Choosing operators to bound an ionization energy: 6 electrons in 5 orbitals of 1,2,4,5-tetrazine

1,2,4,5-tetrazine (C₂H₂N₄, SMILES c1nncnn1, with its heavy atoms numbered from the left). Bond lengths in Å: C1–N2, C1–N6 1.32; N5–N6 1.30; C1–H7 1.08. We keep 6 electrons in 5 localized RHF/6-31G orbitals, and freeze the other 36. Filled in the mean field: 1 = σ(C1–H7), 2 = sp(N6), 3 = π(C1–N6–N5). Empty: 4 = π*(N2–C1–N6), 5 = σ*(C1–H7).

Let a_p and b_p remove an up and a down electron from orbital p, and E_pq = a_p†a_q + b_p†b_q. Then H = Σ h_pq E_pq + ½ Σ (pq|rs) (E_pq E_rs − δ_qr E_ps) is defined by these rounded integrals, with h_pq = h_qp and (pq|rs) = (qp|rs) = (rs|pq). Any others are set to zero. That can drop small repulsion integrals, apart from their mean field, which we add to h. With that and the rounding, this H is only a model of the active space. Energies are in millihartree.
h11 = −2621, h22 = −2835, h33 = −2484, h44 = −1995, h55 = −1657, h12 = −39, h13 = 3, h14 = 10, h15 = −188, h23 = −17, h24 = −44, h25 = 28, h34 = −115, h35 = −13, h45 = 10
(11|11) = 709, (11|22) = 275, (11|33) = 295, (11|44) = 416, (11|55) = 652, (22|22) = 782, (22|33) = 467, (22|44) = 367, (22|55) = 269, (33|33) = 442, (33|44) = 372, (33|55) = 288, (44|44) = 463, (44|55) = 400, (55|55) = 655
(13|13) = 9, (14|14) = 31, (15|15) = 159, (23|23) = 36, (24|24) = 23, (25|25) = 4, (34|34) = 73, (35|35) = 5, (45|45) = 20
(11|12) = −12, (11|13) = 6, (11|14) = 2, (11|15) = 18, (11|23) = 5, (11|24) = −7, (11|25) = 15, (11|34) = −76, (11|35) = −4, (11|45) = −3, (22|12) = 7, (22|13) = −2, (22|14) = −5, (22|15) = 36, (22|24) = 34, (22|25) = −33, (22|34) = 112, (22|35) = 8, (33|12) = 5, (33|13) = −2, (33|14) = −3, (33|15) = 52, (33|24) = 10, (33|25) = −9, (33|34) = 54, (33|35) = 5, (44|14) = −2, (44|15) = 92, (44|23) = 8, (44|34) = −29, (44|35) = 3, (44|45) = −2, (55|12) = −11, (55|13) = 6, (55|15) = −15, (55|23) = 5, (55|24) = −6, (55|25) = 17, (55|34) = −70, (55|35) = −5, (55|45) = −4
(12|14) = −2, (12|15) = 6, (12|34) = 2, (13|14) = −15, (13|15) = −3, (13|34) = −2, (13|35) = 5, (13|45) = −11, (14|23) = −3, (14|24) = −5, (14|35) = −11, (14|45) = 22, (15|23) = 2, (15|24) = −2, (15|25) = −5, (15|34) = −25, (15|35) = 4, (23|24) = 26, (23|25) = 2, (23|45) = −2, (24|34) = 11, (24|45) = −4, (25|34) = −9, (34|35) = 2, (34|45) = 2, (35|45) = −9

Let E₁ be the lowest energy of this finite-basis H for 6 electrons with total spin 0 (sector 1), and E₂ that for 5 electrons with total spin 1/2 (sector 2), in the same orbitals. To bound E₂ − E₁ we need both energies from both sides. ⟨H⟩ is linear in the moments γ_pq = ⟨E_pq⟩ and Γ(pq|rs) = ⟨E_pq E_rs⟩ − δ_qr γ_ps, the spin-free one- and two-electron reduced density matrices (RDMs). As H is real, we can take the state to be real, with γ_pq = γ_qp and Γ(pq|rs) = Γ(rs|pq) = Γ(qp|sr). Minimizing ⟨H⟩ over all values of the moments that meet a chosen set of necessary conditions is a semidefinite program, and gives a lower bound (the variational 2-RDM method, or bootstrap).

Our operators are the excitations E_pq, the triplet excitations M_pq = √6 b_p†a_q, the singlet pairs S_pq = b_q a_p + b_p a_q, the triplet pairs T_pq = √6 a_q a_p, the hole pairs S† and T†, and c_p = √2 a_p and c†. The square roots only clear fractions. Averaging a state over all directions of its spin leaves γ and Γ unchanged, so we always do so, for trial states too. Then γ and Γ determine the averages of our operators' products. Normal ordering gives
⟨E_pq†E_rs⟩ = δ_pr γ_qs + Γ(qp|rs)
⟨S_pq†S_rs⟩ = Γ(pr|qs) + Γ(ps|qr)
⟨T_pq†T_rs⟩ = Γ(pr|qs) − Γ(ps|qr)
For holes, add 2δ_pq w_rs + 2δ_rs w_pq − δ_ps w_rq − δ_rq w_ps to each Γ(pq|rs), where w = δ − γ.

The N-representability conditions that we impose are:
- Sum rules, two for the number of electrons and one for the total spin: in sector 1, Σ γ_pp = 6, Σ_r Γ(pq|rr) = 5γ_pq and Σ_r Γ(pr|rq) = −γ_pq, and in sector 2, Σ γ_pp = 5, Σ_r Γ(pq|rr) = 4γ_pq and Σ Γ(pq|qp) = −4.
- Box bounds: 0 ≤ γ_pp ≤ 2, 0 ≤ Γ(pp|qq) ≤ 4, and any other γ is within ±1 and Γ within ±2.
- ⟨A†A⟩ ≥ 0 for each single operator A above.
- The square O†O has ⟨O†O⟩ ≥ 0 for every real combination O of the operators in a chosen basis, so that their moment matrix ⟨A†B⟩ is positive semidefinite. It has a block for each type of operator, and the constant 1 counts as type E. Complete blocks give the P (S, T), Q (S†, T†) and G (E, M) conditions.

This H is small enough to diagonalize, so we do that first. To make a trial state for each sector, we take the main kets of its exact lowest state, and optimize and round their amplitudes. Each trial state, which we don't normalize, gives an upper bound. In its kets, pq creates the singlet pair a_p†b_q† + a_q†b_p†, pp creates a_p†b_p†, and a lone p creates a_p†.
ψ₁ = 500|11 22 33⟩ − 43|22 33 55⟩ − 35|11 22 44⟩ − 9|22 33 44⟩ − 8|11 33 44⟩ − 7|11 22 34⟩ − 6|13 22 45⟩ + 5|11 23 44⟩ − 3|12 33 44⟩ + 3|15 22 34⟩ + 3|22 44 55⟩ + 2|11 25 34⟩ − 2|12 33 55⟩ − 2|15 22 33⟩ + |15 22 44⟩
Its energy is U₁ ≈ −9910.403, and its correlation energy, counted from its first ket, is 21. The orbitals hold 1.98, 2.00, 1.99, 0.01 and 0.02 electrons.

ψ₂ = 200|11 22 3⟩ − 89|11 33 2⟩ + 20|11 22 4⟩ − 16|22 55 3⟩ − 14|11 34 2⟩ + 14|22 33 1⟩ + 8|15 22 3⟩ + 7|33 55 2⟩ − 5|22 44 3⟩ − 3|11 44 3⟩ + 3|15 22 4⟩ − 3|15 33 2⟩ − 3|22 33 4⟩ − 2|11 25 3⟩ + 2|11 33 4⟩ + 2|11 33 5⟩ + 2|11 44 2⟩ + 2|33 44 2⟩ + |14 22 5⟩ − |15 34 2⟩ − |22 55 4⟩ + |34 55 2⟩
Its energy is U₂ ≈ −9355.119, and its correlation energy, counted from the determinant of its most occupied natural orbitals, is 15.9. The orbitals hold 1.98, 1.83, 1.16, 0.02 and 0.02 electrons, each rounded separately. We also solve each sector with complete blocks beforehand, and use those bounds and the exact energies to decide when to stop.

Each sector's gap is its U minus its lower bound, a gain is a rise of that bound, and the window on E₂ − E₁ is the sum of the two gaps. We use one basis for both sectors. We start from 35 operators, and add 13 by a quick search in sector 1 that, after each solve, takes the candidate with the highest estimated gain per operator. That gives this basis:
Complete blocks: M, T
Block E: E15, E34, E43, E51
Block S†: S11†, S15†, S22†, S33†, S34†, S44†, S55†
Block T†: T23†, T24†
The bounds are then −9918.49 and −9445.7.

At each step we look for single operators or groups of up to three that would rule out either sector's minimizer, and shortlist them by cheap estimates that use the trial states. We try each candidate by solving both sectors again, and keep the one that narrows the window most per operator. Those that we show or work through are picked afterwards: the winner, the best for each sector alone, and a sample that favours the better ones. We give each with the lowest eigenvalue that its block would have at each sector's minimizer. It can gain only where that is negative. Choices are made before rounding, and ties or very near ties are broken arbitrarily. Gains, losses and computed bounds follow from the rounded gaps, so a very small gain or loss shows as zero. Moments, matrix entries, weights and other diagnostics are each rounded from unrounded values, so they can disagree in the last digits, or show as zero when small. Numbers are computed in floating point unless they are called proved. Proved bounds are rounded outwards, and their differences come from the printed numbers. By the minimizer we mean the optimal moments, taken near their analytic centre if they aren't unique.

The dual solution is a certificate: it writes ⟨H⟩ as the bound plus nonnegative terms, such as weighted squares. A term's slack is its value in ψ, so the slacks add up to the gap and show where the bound, or ψ, falls short. In a tight certificate, an operator's square can therefore have a large weight only if the operator nearly annihilates ψ. A certificate's split into squares isn't unique, so squares that we quote in different places can come from different splits.

Step 1. The gaps are 8.09 and 90.6. We try 29 candidates, and show 7.
Sector 1. Slack in each block or other part of the certificate, leaving out any that rounds to zero: single operators 0.2, E 0.2, M 5.8, S† 1.1, T 0.8.
Sector 1. Terms with most slack, taking at most one from each block: the square of M45 − 0.36 M11 − 0.28 M54 + 0.26 M35 + … with weight 34 has 1.9; the square of T14 − 0.86 T35 − 0.47 T45 − 0.14 T25 + … with weight 13 has 0.6; the square of S11† − 0.59 S15† − 0.21 S34† + 0.18 S22† + … with weight 140 has 0.6.
Sector 2. Slack by part: box bounds 1, single operators 3, E 4, M 59, S† 19, T 4, T† 1.
Sector 2. Terms with most slack: the square of M35 − 0.63 M31 + 0.39 M14 − 0.37 M15 + … with weight 16 has 18; the square of S11† − 0.28 S34† + 0.28 S55† − 0.21 S15† + … with weight 63 has 16.
The minimizer in sector 2 has Γ(22|34) = −0.51 (0.21 in ψ₂; coefficient 224 in ⟨H⟩, counting every term with this moment), Γ(22|22) = 0.48 (1.66 in ψ₂), γ22 = 1.24 (1.83 in ψ₂), γ11 = 1.65, γ44 = 0.19, Γ(11|11) = 1.44, Γ(11|22) = 2.16, Γ(11|34) = 0.37 and Γ(34|43) = −0.09. For O = E34 + 0.8 E22 − 0.6 E11,
⟨O†O⟩ = [γ44 + Γ(34|43)] + 0.64[γ22 + Γ(22|22)] + 0.36[γ11 + Γ(11|11)] + 1.6Γ(22|34) − 1.2Γ(11|34) − 0.96Γ(11|22) = 0.10 + 1.10 + 1.11 − 0.82 − 0.44 − 2.07 = −1.02, against 0.23 in ψ₂.
add | eigenvalue in sector 1 | in sector 2 | gain in sector 1 | in sector 2
E11, E22 | −0.0032 | −0.72 | 0.21 | 49.2
E25 | −0.021 | −0.0025 | 0.60 | 0.0
E42 | −0.0021 | −0.0016 | 0.14 | 0.1
S15, S55 | −0.0055 | −0.26 | 0.32 | 8.7
S24† | −0.0060 | −0.13 | 0.24 | 4.3
T13† | −0.0060 | −0.065 | 0.03 | 0.2
T45† | −0.019 | −0.020 | 1.37 | 1.0
We keep E11 and E22. To see why E22 and E11 go together, note that E22|11 22 3⟩ = E11|11 22 3⟩. So this ket of ψ₂ is annihilated by E22 − E11. Its square averages to 0.20 in ψ₂, against 3.5 for E22 alone. The new certificate in sector 2 has E11 in the square of E34 + 0.46 E22 − 0.41 E11 + 0.13 E43 + …, with weight 143, and its cross terms with E11 supply −133 of the coefficient −152 of Γ(11|34) in ⟨H⟩.

Step 2. The gaps are 7.88 and 41.4. We try 26 candidates, and show 7.
The minimizer in sector 2 has Γ(25|52) = −0.12 (−0.01 in ψ₂; coefficient 4 in ⟨H⟩) and Γ(22|22) = 1.01 (1.66 in ψ₂). For A = E25, B = E22 and C = E11,
⟨A†A⟩ = γ55 + Γ(25|52) = 0
⟨A†B⟩ = γ25 + Γ(22|25) = 0.054, ⟨B†B⟩ = γ22 + Γ(22|22) = 2.51
⟨A†C⟩ = Γ(11|25) = −0.063, ⟨B†C⟩ = Γ(11|22) = 2.80, ⟨C†C⟩ = γ11 + Γ(11|11) = 3.61
So O = A − 0.3B + 0.22C has ⟨O†O⟩ = −0.029, against 0.033 in ψ₂.
add | eigenvalue 1 | eigenvalue 2 | gain 1 | gain 2
1 | −0.0010 | −0.0025 | 0.15 | 0.3
E25 | −0.021 | −0.086 | 0.64 | 2.2
E42 | −0.0019 | −0.0057 | 0.15 | 0.8
E55 | −0.0079 | −0.15 | 1.36 | 15.2
S15, S55 | −0.0047 | −0.094 | 0.34 | 2.0
S13† | −0.0022 | −0.13 | 0.07 | 1.3
S24† | −0.0054 | −0.15 | 0.19 | 5.3
We keep E55, which counts the electrons in σ*(C1–H7). The sum E11 + E55 counts the electrons in σ(C1–H7) and σ*(C1–H7) together, and that number fluctuates much less than its parts: its variance is 0.0073 in ψ₂, against 0.028 for E55 alone. The new certificate in sector 2 has E55 in the square of E34 − 0.84 E55 + 0.51 E22 − 0.5 E11 + …, with weight 95.

Step 3. The gaps are 6.52 and 26.16. We try 26 candidates, and show 8.
The minimizer in sector 2 has γ55 = 0.0548 (0.02 in ψ₂), Γ(11|11) = 1.866 (1.97 in ψ₂), γ11 = 1.910, Γ(11|55) = 0.001 and Γ(55|55) = 0. For O = E55 + 0.6 E11 − 1.2,
⟨O†O⟩ = [γ55 + Γ(55|55)] + 0.36[γ11 + Γ(11|11)] + 1.44 + 1.2Γ(11|55) − 2.4γ55 − 1.44γ11 = 0.055 + 1.359 + 1.440 + 0.001 − 0.132 − 2.750 = −0.027, against 0.0073 in ψ₂.
add | eigenvalue 1 | eigenvalue 2 | gain 1 | gain 2
1 | −0.0027 | −0.027 | 1.43 | 8.84
E12 | −0.0011 | −0.030 | 0.15 | 2.45
E25 | −0.024 | −0.075 | 1.06 | 2.37
E33 | −0.0014 | −0.078 | 0.28 | 7.74
S11, S44, S55 | −0.020 | −0.11 | 1.08 | 6.20
S12†, S13†, S35† | −0.0073 | −0.13 | 0.29 | 1.83
S14† | −0.00071 | −0.038 | 0.02 | 1.12
T13† | −0.0034 | −0.13 | 0.02 | 0.73
We keep the constant.

Step 4. The gaps are 5.09 and 17.32. We try 28 candidates, and show 9.
Sector 1. Slack by part: E 0.5, M 3.2, S† 0.5, T 0.9.
The minimizer in sector 1 has Γ(12|34) = −0.005 (0.000 in ψ₁; coefficient 4 in ⟨H⟩). For A = E21, B = E34 and C = E43,
⟨A†A⟩ = γ11 + Γ(12|21) = 0.0005
⟨A†B⟩ = Γ(12|34) = −0.0054, ⟨B†B⟩ = γ44 + Γ(34|43) = 0.016
⟨A†C⟩ = Γ(12|43) = −0.001, ⟨B†C⟩ = Γ(34|34) = −0.156, ⟨C†C⟩ = γ33 + Γ(34|43) = 1.98
So O = A + 0.8B + 0.06C has ⟨O†O⟩ = −0.0059, against 0.0024 in ψ₁.
add | eigenvalue 1 | eigenvalue 2 | gain 1 | gain 2
E21 | −0.0060 | −0.013 | 0.12 | 0.73
E24 | −0.011 | −0.077 | 0.22 | 2.91
E33 | −0.0012 | −0.016 | 0.15 | 1.93
E44 | −0.0014 | −0.039 | 0.15 | 1.93
E52 | −0.014 | −0.018 | 1.02 | 1.46
S11, S15, S44 | −0.0037 | −0.035 | 0.11 | 1.71
S11, S44, S55 | −0.016 | −0.089 | 0.23 | 3.42
S14† | −0.00012 | −0.048 | 0.01 | 1.37
S25† | −0.0020 | −0.061 | 0.04 | 2.21
We keep E24, which moves an electron from π*(N2–C1–N6) to sp(N6). Since E24 takes an electron from the nearly empty π*(N2–C1–N6), it nearly annihilates ψ₂, and its square averages to only 0.0046 there. The new certificate in sector 2 has E24 in the square of E24 − 0.28 E11 + 0.09 E34 + 0.43 + …, with weight 88, and its cross terms with E24 supply 15 of the coefficient 22 of Γ(24|43) in ⟨H⟩.

Step 5. The gaps are 4.87 and 14.41. We try 26 candidates, and show 8.
The minimizer in sector 1 has Γ(14|54) = −0.0061 (0.000 in ψ₁; coefficient 44 in ⟨H⟩), Γ(11|55) = 0.0006, Γ(15|51) = −0.0004 and Γ(44|44) = 0.019. For O = S15 + 0.3 S44,
⟨O†O⟩ = [Γ(11|55) + Γ(15|51)] + 0.18Γ(44|44) + 1.2Γ(14|54) = 0.0002 + 0.0034 − 0.0073 = −0.0037, against 0.0035 in ψ₁.
add | eigenvalue 1 | eigenvalue 2 | gain 1 | gain 2
E12 | −0.00087 | −0.0064 | 0.13 | 0.28
E25 | −0.023 | −0.050 | 0.77 | 1.37
S25† | −0.0019 | −0.064 | 0.04 | 2.24
E52 | −0.014 | −0.016 | 1.01 | 1.27
S11, S12, S55 | −0.0011 | −0.037 | 0.00 | 1.65
S15, S44 | −0.0033 | −0.034 | 0.08 | 0.82
S14† | −0.00017 | −0.023 | 0.00 | 0.49
T45† | −0.016 | 0.0068 | 0.77 | 0.00
We keep S25†, which puts a singlet pair into sp(N6) and σ*(C1–H7). The new certificate in sector 2 has S25† in the square of S11† − 0.97 S22† + 0.41 S15† + 0.25 S25† + …, with weight 45, and its cross terms with S25† supply −43 of the coefficient −66 of Γ(22|25) in ⟨H⟩.

Step 6. The gaps are 4.83 and 12.17. We try 27 candidates, and show 9.
Sector 1. The off-diagonal moments that lower the minimizer's energy most, relative to ψ₁, are Γ(22|34) = −0.065 (−0.052 in ψ₁; coefficient 224 in ⟨H⟩), Γ(25|34) = 0.17 (0.02 in ψ₁; coefficient −18 in ⟨H⟩) and Γ(15|15) = −0.182 (−0.170 in ψ₁; coefficient 159 in ⟨H⟩).
Sector 2. Terms with most slack: the square of M34 + 0.53 M44 − 0.45 M15 + 0.13 M54 + … with weight 50 has 2.5; the square of E55 + 0.75 E11 − 0.64 E34 − 1.14 + … with weight 219 has 1.7.
The minimizer in sector 1 has Γ(25|34) = 0.17 (0.02 in ψ₁; coefficient −18 in ⟨H⟩). For A = E34, B = E43 and C = E52,
⟨A†A⟩ = γ44 + Γ(34|43) = 0.016
⟨A†B⟩ = Γ(34|34) = −0.156, ⟨B†B⟩ = γ33 + Γ(34|43) = 1.98
⟨A†C⟩ = Γ(25|34) = 0.167, ⟨B†C⟩ = Γ(25|43) = 0.01, ⟨C†C⟩ = γ22 + Γ(25|52) = 1.98
So O = A + 0.1B − 0.1C has ⟨O†O⟩ = −0.0092, against 0.021 in ψ₁.
add | eigenvalue 1 | eigenvalue 2 | gain 1 | gain 2
E21 | −0.0059 | −0.0052 | 0.11 | 0.46
E52 | −0.014 | −0.014 | 1.00 | 1.24
S11, S12, S55 | −0.0014 | −0.038 | 0.02 | 1.79
S11, S44, S55 | −0.019 | −0.069 | 0.30 | 2.27
S15, S33, S44 | −0.0056 | −0.035 | 0.12 | 0.59
S15, S35 | −0.00065 | −0.0012 | 0.01 | 0.01
T12† | −0.000057 | −0.084 | 0.00 | 0.08
T13† | −0.0029 | −0.14 | 0.03 | 0.23
T35† | −0.010 | 0.019 | 0.24 | 0.00
We keep E52, which moves an electron from sp(N6) to σ*(C1–H7).

Step 7. The gaps are 3.83 and 10.93. We try 28 candidates, and show 7.
The minimizer in sector 1 has Γ(13|45) = 0.018 (0.009 in ψ₁; coefficient −22 in ⟨H⟩), Γ(45|54) = −0.008 (0.001 in ψ₁; coefficient 20 in ⟨H⟩), γ11 = 1.980, γ55 = 0.018 and Γ(13|31) = −1.971. For O = E31 − E45,
⟨O†O⟩ = [γ11 + Γ(13|31)] + [γ55 + Γ(45|54)] − 2Γ(13|45) = 0.0090 + 0.0100 − 0.0360 = −0.0170, against 0.010 in ψ₁.
add | eigenvalue 1 | eigenvalue 2 | gain 1 | gain 2
E25 | −0.011 | −0.048 | 0.24 | 0.77
E31, E45 | −0.0090 | −0.0075 | 0.39 | 0.44
E31, E45, E54 | −0.011 | −0.022 | 0.50 | 0.70
E33 | −0.0021 | −0.010 | 0.23 | 0.71
S11, S55 | −0.00065 | −0.029 | 0.00 | 1.37
S13†, S45† | −0.0059 | −0.092 | 0.11 | 0.35
S23† | −0.0038 | −0.25 | 0.09 | 1.17
We keep S23†, which puts a singlet pair into sp(N6) and π(C1–N6–N5). Note that S23†|11 34 2⟩ = −S34†|11 22 3⟩. These kets have amplitudes −14 and 200 in ψ₂, so they cancel in S23† − 0.07 S34†. Its square averages to 0.00012 in ψ₂, against 0.0044 for S23† alone. The new certificate in sector 2 has S23† in the square of S23† − 0.11 S34† + 0.07 S22† − 0.03 S33† + …, with weight 41, and its cross terms with S23† supply −5.9 of the coefficient −34 of γ23 in ⟨H⟩.

Step 8. The gaps are 3.74 and 9.76. We try 26 candidates, and show 7.
Sector 1. Slack by part: single operators 0.09, E 0.66, M 1.79, S† 0.50, T 0.70.
The minimizer in sector 2 has Γ(22|22) = 1.404 (1.66 in ψ₂), Γ(11|22) = 3.30 (3.62 in ψ₂), γ12 = 0.080 (0.03 in ψ₂; coefficient −78 in ⟨H⟩), γ11 = 1.94, γ22 = 1.700, Γ(12|21) = −1.62 and Γ(12|22) = 0.047. For O = S22† + 0.8 S12†,
⟨O†O⟩ = [4 − 4γ22 + 2Γ(22|22)] + 0.64[2 − γ11 − γ22 + Γ(11|22) + Γ(12|21)] + 1.6[2Γ(12|22) − 2γ12] = 0.008 + 0.026 − 0.106 = −0.072, against 0.0018 in ψ₂.
add | eigenvalue 1 | eigenvalue 2 | gain 1 | gain 2
E12 | −0.00032 | −0.0059 | 0.03 | 0.21
E13, E54 | −0.0063 | −0.017 | 0.25 | 0.47
E25 | −0.011 | −0.048 | 0.28 | 0.93
S11, S55 | −0.00031 | −0.027 | 0.00 | 1.16
S12† | −0.0037 | −0.061 | 0.06 | 0.15
T12† | −0.00017 | −0.082 | 0.00 | 0.09
T45† | −0.0027 | −0.0019 | 0.17 | 0.02
We keep E25, which moves an electron from σ*(C1–H7) to sp(N6). Since E25 takes an electron from the nearly empty σ*(C1–H7), it nearly annihilates ψ₂, and its square averages to only 0.0017 there. The new certificate in sector 2 has E25 in the square of E15 − 0.72 E55 − 0.6 E11 − 0.11 E25 + 0.9 + …, with weight 213, and its cross terms with E25 supply 28 of the coefficient 30 of Γ(11|25) in ⟨H⟩.

Step 9. The gaps are 3.46 and 8.83. We try 27 candidates, and show 8.
The minimizer in sector 2 has γ33 = 1.28 (1.16 in ψ₂). For A = S23†, B = S33† and C = S24†,
⟨A†A⟩ = 2 − γ22 − γ33 + Γ(22|33) + Γ(23|32) = 0.0098
⟨A†B⟩ = −2γ23 + 2Γ(23|33) = −0.0078, ⟨B†B⟩ = 4 − 4γ33 + 2Γ(33|33) = 0.026
⟨A†C⟩ = −γ34 + Γ(22|34) + Γ(23|42) = −0.0550, ⟨B†C⟩ = 2Γ(23|43) = 0.064, ⟨C†C⟩ = 2 − γ22 − γ44 + Γ(22|44) + Γ(24|42) = 0.269
So O = A − 0.4B + 0.3C has ⟨O†O⟩ = −0.0040, against 0.0013 in ψ₂.
add | eigenvalue 1 | eigenvalue 2 | gain 1 | gain 2
E21 | −0.00036 | −0.0051 | 0.00 | 0.54
E31, E45, E54 | −0.010 | −0.017 | 0.53 | 0.81
E33 | −0.0023 | −0.0047 | 0.23 | 0.52
E42 | −0.0012 | −0.0013 | 0.10 | 0.10
E53 | −0.00038 | −0.0037 | 0.03 | 0.31
S11, S44, S55 | −0.019 | −0.068 | 0.25 | 1.95
S24† | −0.0016 | −0.0066 | 0.05 | 0.14
T45† | −0.0013 | −0.0017 | 0.07 | 0.01
We keep E33, which counts the electrons in π(C1–N6–N5). The sum E22 + E33 counts the electrons in sp(N6) and π(C1–N6–N5) together, and that number fluctuates much less than its parts: its variance is 0.022 in ψ₂, against 0.15 for E33 alone. The new certificate in sector 2 has E33 in the square of E15 − 0.54 E34 − 0.3 E22 − 0.14 E33 − 0.08 E43 + 0.99 + …, with weight 175, and its cross terms with E33 supply 31 of the coefficient 108 of Γ(33|34) in ⟨H⟩.

Step 10. The gaps are 3.23 and 8.31. We try 27 candidates, and show 10.
Sector 2. Slack by part: single operators 0.1, E 2.8, M 3.8, S† 1.2, T 0.4.
Sector 2. Terms with most slack: the square of M34 + 0.52 M44 − 0.44 M15 − 0.14 M43 + … with weight 50 has 1.8; the square of E55 + 0.76 E11 − 0.66 E34 − 1.12 + … with weight 199 has 1.6; the square of S11† + 0.23 S22† + 0.19 S15† + 0.16 S33† + … with weight 98 has 1.0.
The minimizer in sector 1 has Γ(25|33) = 0.013 (0.000 in ψ₁; coefficient −18 in ⟨H⟩). For A = S23†, B = S35† and C = S44†,
⟨A†A⟩ = 2 − γ22 − γ33 + Γ(22|33) + Γ(23|32) = 0.00069
⟨A†B⟩ = −γ25 + Γ(23|35) + Γ(25|33) = 0.00131, ⟨B†B⟩ = 2 − γ33 − γ55 + Γ(33|55) + Γ(35|53) = 0.010
⟨A†C⟩ = 2Γ(24|34) = −0.0514, ⟨B†C⟩ = 2Γ(34|54) = 0.000, ⟨C†C⟩ = 4 − 4γ44 + 2Γ(44|44) = 3.96
So O = A − 0.1B + 0.013C has ⟨O†O⟩ = −0.00014, against 0.00015 in ψ₁.
add | eigenvalue 1 | eigenvalue 2 | gain 1 | gain 2
E21 | −0.00010 | −0.011 | 0.00 | 0.58
E31 | −0.00076 | −0.0092 | 0.03 | 0.50
E31, E45 | −0.010 | −0.0094 | 0.55 | 0.56
E32 | −0.000019 | −0.0052 | 0.00 | 0.07
E41 | −0.00019 | −0.00076 | 0.02 | 0.04
E54 | −0.000076 | −0.0035 | 0.01 | 0.16
S11, S44, S55 | −0.017 | −0.057 | 0.22 | 1.57
S15, S55 | −0.00012 | −0.010 | 0.01 | 0.92
S12† | −0.0055 | −0.089 | 0.11 | 0.06
S35† | −0.00078 | −0.0034 | 0.03 | 0.02
We keep S11, S44 and S55. Note that S55|22 55 3⟩ = S11|11 22 3⟩. These kets have amplitudes −16 and 200 in ψ₂, so they cancel in S55 + 0.08 S11. Its square averages to 0.00005 in ψ₂, against 0.025 for S55 alone. The new certificate in sector 2 has S11 in the square of S55 + 0.15 S44 + 0.09 S11, with weight 84, and its cross terms with S11 supply 31 of the coefficient 159 of Γ(15|15) in ⟨H⟩.

Step 11. The gaps are 3.01 and 6.74. We try 30 candidates, and show 9.
Sector 1. Terms with most slack: the square of T14 − 0.84 T35 − 0.68 T15 − 0.19 T34 + … with weight 10 has 0.41; the square of E34 − 0.98 E11 − 0.96 E55 + 1.4 + … with weight 154 has 0.39.
Sector 1. Off the diagonal, the energy is lowered most by Γ(14|14) = −0.07 (−0.04 in ψ₁; coefficient 31 in ⟨H⟩), Γ(22|34) = −0.057 (−0.052 in ψ₁; coefficient 224 in ⟨H⟩) and Γ(14|35) = 0.06 (0.01 in ψ₁; coefficient −22 in ⟨H⟩).
The minimizer in sector 2 has Γ(11|55) = 0.0002 (0.004 in ψ₂), Γ(15|51) = −0.0002 (0.0030 in ψ₂; coefficient 159 in ⟨H⟩), Γ(11|11) = 1.94 and Γ(11|15) = 0.079. For O = S15 − 0.04 S11,
⟨O†O⟩ = [Γ(11|55) + Γ(15|51)] + 0.0032Γ(11|11) − 0.16Γ(11|15) = 0.0000 + 0.0062 − 0.0126 = −0.0064, against 0.00054 in ψ₂.
add | eigenvalue 1 | eigenvalue 2 | gain 1 | gain 2
E13, E54 | −0.0080 | −0.0064 | 0.51 | 0.32
E31, E45 | −0.010 | −0.0071 | 0.65 | 0.29
S15 | −0.0025 | −0.0068 | 0.07 | 0.75
S22, S23, S33 | −0.0088 | −0.073 | 0.10 | 0.61
S33 | −0.0072 | −0.026 | 0.09 | 0.32
S35† | −0.00079 | −0.0057 | 0.04 | 0.04
T13† | −0.00023 | −0.012 | 0.01 | 0.01
T34† | −0.0023 | −0.00084 | 0.04 | 0.00
T45† | −0.0012 | −0.0018 | 0.06 | 0.01
We keep S15, which takes a singlet pair from σ(C1–H7) and σ*(C1–H7). Note that S15|15 22 3⟩ = S11|11 22 3⟩. These kets have amplitudes 8 and 200 in ψ₂, so they cancel in S15 − 0.04 S11. Its square averages to 0.00054 in ψ₂, against 0.0068 for S15 alone. The new certificate in sector 2 has S15 in the square of S15 − 0.12 S55 − 0.05 S11 + 0.03 S44, with weight 263, and its cross terms with S15 supply 30 of the coefficient 44 of Γ(14|54) in ⟨H⟩.

Step 12. The gaps are 2.938 and 5.99. We try 28 candidates, and show 8.
Sector 2. Terms with most slack: the square of M34 − 0.47 M15 + 0.46 M44 − 0.13 M43 + … with weight 55 has 1.6; the square of E34 − 0.56 E55 − 0.55 E11 − 0.38 E15 + … with weight 144 has 1.5; the square of S11† + 0.29 S22† + 0.14 S15† + 0.11 S33† + … with weight 128 has 0.42.
The minimizer in sector 2 has Γ(34|34) = −0.07 (−0.01 in ψ₂; coefficient 73 in ⟨H⟩) and Γ(35|35) = −0.05 (0.00 in ψ₂; coefficient 5 in ⟨H⟩). For A = S44, B = S55, C = S33 and D = S23,
⟨A†A⟩ = 2Γ(44|44) = 0.017
⟨A†B⟩ = 2Γ(45|45) = 0.013, ⟨B†B⟩ = 2Γ(55|55) = 0.03
⟨A†C⟩ = 2Γ(34|34) = −0.144, ⟨B†C⟩ = 2Γ(35|35) = −0.107, ⟨C†C⟩ = 2Γ(33|33) = 0.83
⟨A†D⟩ = 2Γ(24|34) = −0.043, ⟨B†D⟩ = 2Γ(25|35) = 0.00, ⟨C†D⟩ = 2Γ(23|33) = 0.75, ⟨D†D⟩ = Γ(22|33) + Γ(23|32) = 0.99
So O = A + 0.7B + 0.6C − 0.4D has ⟨O†O⟩ = −0.081, against 0.079 in ψ₂.
add | eigenvalue 1 | eigenvalue 2 | gain 1 | gain 2
E23 | −0.00013 | −0.010 | 0.013 | 0.09
E31, E45 | −0.010 | −0.0048 | 0.596 | 0.13
E42 | −0.0015 | −0.0012 | 0.121 | 0.08
S12 | −0.0013 | −0.0022 | 0.038 | 0.14
S23, S33 | −0.0078 | −0.063 | 0.095 | 0.34
S33 | −0.0071 | −0.032 | 0.088 | 0.27
S35 | −0.00044 | −0.0029 | 0.017 | 0.07
T35† | −0.00071 | 0.0037 | 0.018 | 0.00
We keep E31 and E45.

Step 13. The gaps are 2.342 and 5.86. We try 27 candidates, and show 11.
Sector 1. Slack by part: single operators 0.08, E 0.94, M 0.87, S 0.09, S† 0.26, T 0.09, T† 0.01.
The minimizer in sector 1 has Γ(24|53) = 0.0027 (0.0002 in ψ₁; coefficient 0 in ⟨H⟩) and Γ(15|24) = 0.04 (0.00 in ψ₁; coefficient −4 in ⟨H⟩). For A = E24, B = E35 and C = E51,
⟨A†A⟩ = γ44 + Γ(24|42) = 0.0018
⟨A†B⟩ = Γ(24|53) = 0.0027, ⟨B†B⟩ = γ55 + Γ(35|53) = 0.0025
⟨A†C⟩ = Γ(15|24) = 0.037, ⟨B†C⟩ = Γ(15|35) = −0.021, ⟨C†C⟩ = γ11 + Γ(15|51) = 1.98
So O = A − 0.8B − 0.03C has ⟨O†O⟩ = −0.0024, against 0.0024 in ψ₁.
add | eigenvalue 1 | eigenvalue 2 | gain 1 | gain 2
E13, E54 | −0.0040 | −0.0066 | 0.227 | 0.26
E35 | −0.0026 | −0.0054 | 0.051 | 0.06
E42 | −0.0016 | −0.0012 | 0.115 | 0.08
S12, S22, S33 | −0.0082 | −0.038 | 0.139 | 0.64
S12, S23, S33 | −0.0082 | −0.067 | 0.138 | 0.56
S13, S23, S33 | −0.0063 | −0.070 | 0.120 | 0.42
S22, S23, S33 | −0.0067 | −0.090 | 0.090 | 0.58
S23, S33 | −0.0059 | −0.063 | 0.077 | 0.35
S25 | −0.00040 | −0.00095 | 0.024 | 0.10
S33 | −0.0051 | −0.032 | 0.068 | 0.28
T45† | −0.0012 | 0.0036 | 0.062 | 0.00
We keep S33, which takes a singlet pair from π(C1–N6–N5). The new certificate in sector 2 has S33 in the square of S44 + 0.3 S55 + 0.2 S15 + 0.11 S33 + …, with weight 27, and its cross terms with S33 supply 12 of the coefficient 73 of Γ(34|34) in ⟨H⟩.

Step 14. The gaps are 2.274 and 5.58. We try 27 candidates, and show 8.
The minimizer in sector 2 has Γ(35|45) = 0.004 (−0.001 in ψ₂; coefficient −18 in ⟨H⟩) and Γ(13|54) = 0.005 (0.001 in ψ₂; coefficient −22 in ⟨H⟩). For A = S15, B = S55 and C = S34,
⟨A†A⟩ = Γ(11|55) + Γ(15|51) = 0.0063
⟨A†B⟩ = 2Γ(15|55) = −0.0134, ⟨B†B⟩ = 2Γ(55|55) = 0.028
⟨A†C⟩ = Γ(13|54) + Γ(14|53) = 0.009, ⟨B†C⟩ = 2Γ(35|45) = 0.007, ⟨C†C⟩ = Γ(33|44) + Γ(34|43) = 0.034
So O = A + 0.5B − 0.3C has ⟨O†O⟩ = −0.0045, against 0.0019 in ψ₂.
add | eigenvalue 1 | eigenvalue 2 | gain 1 | gain 2
E13, E23 | −0.0014 | −0.020 | 0.080 | 0.32
E13, E54 | −0.0039 | −0.0094 | 0.214 | 0.30
E42 | −0.0016 | −0.0015 | 0.120 | 0.10
S12, S22, S23 | −0.0036 | −0.028 | 0.097 | 0.53
S22 | −0.00045 | −0.0036 | 0.009 | 0.12
S34 | −0.00039 | −0.012 | 0.014 | 0.30
T12† | −0.00065 | −0.011 | 0.003 | 0.01
T45† | −0.0012 | 0.0054 | 0.064 | 0.00
We keep S34, which takes a singlet pair from π(C1–N6–N5) and π*(N2–C1–N6). Note that S34|11 34 2⟩ = S33|11 33 2⟩. These kets have amplitudes −14 and −89 in ψ₂, so they cancel in S34 − 0.16 S33. Its square averages to 0.0017 in ψ₂, against 0.017 for S34 alone. The new certificate in sector 2 has S34 in the square of S44 − 0.61 S34 + 0.53 S15 + 0.19 S55 + 0.18 S33 + …, with weight 31, and its cross terms with S34 supply −14 of the coefficient −18 of Γ(35|45) in ⟨H⟩.

Step 15. The gaps are 2.260 and 5.28. We try 26 candidates, and show 9.
The minimizer in sector 2 has Γ(15|15) = −0.164 (−0.157 in ψ₂; coefficient 159 in ⟨H⟩) and Γ(15|35) = −0.013 (0.005 in ψ₂; coefficient 8 in ⟨H⟩). For A = S55, B = S11, C = S13 and D = S12,
⟨A†A⟩ = 2Γ(55|55) = 0.0277
⟨A†B⟩ = 2Γ(15|15) = −0.329, ⟨B†B⟩ = 2Γ(11|11) = 3.90
⟨A†C⟩ = 2Γ(15|35) = −0.025, ⟨B†C⟩ = 2Γ(11|13) = −0.17, ⟨C†C⟩ = Γ(11|33) + Γ(13|31) = 1.23
⟨A†D⟩ = 2Γ(15|25) = 0.031, ⟨B†D⟩ = 2Γ(11|12) = 0.12, ⟨C†D⟩ = Γ(11|23) + Γ(12|31) = 0.40, ⟨D†D⟩ = Γ(11|22) + Γ(12|21) = 1.71
So O = A + 0.09B + 0.04C − 0.03D has ⟨O†O⟩ = −0.0031, against 0.0029 in ψ₂.
add | eigenvalue 1 | eigenvalue 2 | gain 1 | gain 2
E13 | −0.00076 | −0.0072 | 0.050 | 0.19
E13, E23 | −0.0014 | −0.015 | 0.079 | 0.32
E23 | −0.00089 | −0.010 | 0.026 | 0.06
E35 | −0.0034 | −0.0091 | 0.067 | 0.04
E42 | −0.0017 | −0.0015 | 0.124 | 0.10
E53 | −0.00074 | −0.0023 | 0.055 | 0.17
S12, S13 | −0.0026 | −0.0094 | 0.112 | 0.42
S13, S35 | −0.0011 | −0.0082 | 0.053 | 0.21
S24† | −0.0018 | −0.011 | 0.065 | 0.24
We keep S24†, which puts a singlet pair into sp(N6) and π*(N2–C1–N6). The operator S24† + 0.4 S34† puts an electron into the combination of orbitals φ2 + 0.4φ3 (where φ_p is orbital p), which already holds 1.99 electrons. So its square averages to only 0.014 in ψ₂, against 0.17 for S24† alone. The new certificate in sector 2 has S24† in the square of S23† + 0.77 S22† + 0.41 S24† + 0.14 S34† + …, with weight 24, and its cross terms with S24† supply 19 of the coefficient 52 of Γ(23|42) in ⟨H⟩.

Step 16. The gaps are 2.195 and 5.04. We try 25 candidates, and show 10.
Sector 1. Terms with most slack: the square of E31 − 0.87 E45 + 0.32 E55 − 0.38 + … with weight 50 has 0.5; the square of M11 + 0.18 M33 + 0.08 M24 + 0.08 M34 + … with weight 117 has 0.30.
Sector 2. Slack by part: E 1.4, M 2.5, S 0.3, S† 0.5, T 0.3.
The minimizer in sector 2 has γ33 = 1.25 (1.16 in ψ₂) and γ13 = −0.087 (−0.057 in ψ₂; coefficient 6 in ⟨H⟩). For A = T23†, B = T12† and C = T24†,
⟨A†A⟩ = 6 − 3γ22 − 3γ33 + Γ(22|33) − Γ(23|32) = 0.015
⟨A†B⟩ = 3γ13 + Γ(12|23) − Γ(13|22) = −0.021, ⟨B†B⟩ = 6 − 3γ11 − 3γ22 + Γ(11|22) − Γ(12|21) = 0.017
⟨A†C⟩ = −3γ34 + Γ(22|34) − Γ(23|42) = −0.108, ⟨B†C⟩ = 3γ14 + Γ(12|24) − Γ(14|22) = −0.01, ⟨C†C⟩ = 6 − 3γ22 − 3γ44 + Γ(22|44) − Γ(24|42) = 0.76
So O = A + 0.7B + 0.2C has ⟨O†O⟩ = −0.022, against 0.0055 in ψ₂.
add | eigenvalue 1 | eigenvalue 2 | gain 1 | gain 2
E13 | −0.00081 | −0.0068 | 0.054 | 0.23
E35 | −0.0033 | −0.0065 | 0.065 | 0.04
E42 | −0.0011 | −0.0016 | 0.094 | 0.10
E54 | −0.00092 | −0.0014 | 0.061 | 0.12
S12 | −0.0016 | −0.0040 | 0.049 | 0.21
S12† | −0.0048 | −0.041 | 0.082 | 0.03
T12† | −0.000004 | −0.016 | 0.000 | 0.00
T13† | −0.0011 | −0.0040 | 0.016 | 0.00
T25†, T34† | −0.0046 | −0.0023 | 0.039 | 0.00
T45† | −0.0010 | −0.0017 | 0.054 | 0.00
We keep E13, which moves an electron from π(C1–N6–N5) to σ(C1–H7). The new certificate in sector 2 has E13 in the square of E34 − 0.77 E11 − 0.72 E55 − 0.16 E13 + 0.59 + …, with weight 104, and its cross terms with E13 supply all of the coefficient 6 of γ13 in ⟨H⟩.

With 20 operators added, the gaps are 2.141 and 4.81. We stop here to keep the program small. Complete blocks would leave 1.048 and 2.903. This is what each of the earlier choices is now worth:
operators | loss in sector 1 if removed | in sector 2
E11, E22 | 0.432 | 27.2
E55 | 0.366 | 1.33
1 | 0.183 | 0.07
E24 | 0.115 | 1.00
S25† | 0.032 | 1.10
E52 | 0.382 | 0.75
S23† | 0.087 | 0.94
E25 | 0.333 | 0.58
E33 | 0.306 | 0.33
S11, S44, S55 | 0.375 | 2.46
S15 | 0.061 | 0.31
E31, E45 | 0.621 | 0.33
S33 | 0.024 | 0.60
S34 | 0.013 | 0.39
S24† | 0.069 | 0.28

The sum-of-squares certificate for the conditions that we chose, rounded to rational numbers and verified in exact arithmetic, proves E₁ ≥ −9912.544. These are some of its main squares:
weight | operator | slack
256 | E15 − 0.31 E55 − 0.28 E11 + 0.97 + … | 0.09
185 | E34 − 0.56 E11 − 0.56 E55 + 0.85 + … | 0.26
182 | S11† + 0.09 S55† + 0.05 S33† − 0.04 S34† + … | 0.13
76 | M34 + 0.26 M44 − 0.22 M15 + 0.14 M23 + … | 0.07

The sum-of-squares certificate for the conditions that we chose, rounded to rational numbers and verified in exact arithmetic, proves E₂ ≥ −9359.94. These are some of its main squares:
weight | operator | slack
250 | E15 − 0.15 E22 − 0.13 E34 + 0.31 + … | 0.24
123 | E34 − 0.72 E11 − 0.68 E55 + 0.47 + … | 0.90
114 | S11† − 0.11 S15† + 0.08 S55† − 0.04 S34† + … | 0.18
89 | M15 − 0.15 M44 + 0.13 M55 − 0.09 M51 + … | 0.44

With the trial states, we have proved −9912.55 ≤ E₁ ≤ −9910.40 and −9359.94 ≤ E₂ ≤ −9355.11, and so 550.46 ≤ E₂ − E₁ ≤ 557.44. In particular, sector 1 is the lower. This holds for this rounded H, and is not a bound for the real molecule. Our earlier diagonalization gave E₂ − E₁ ≈ 555.01.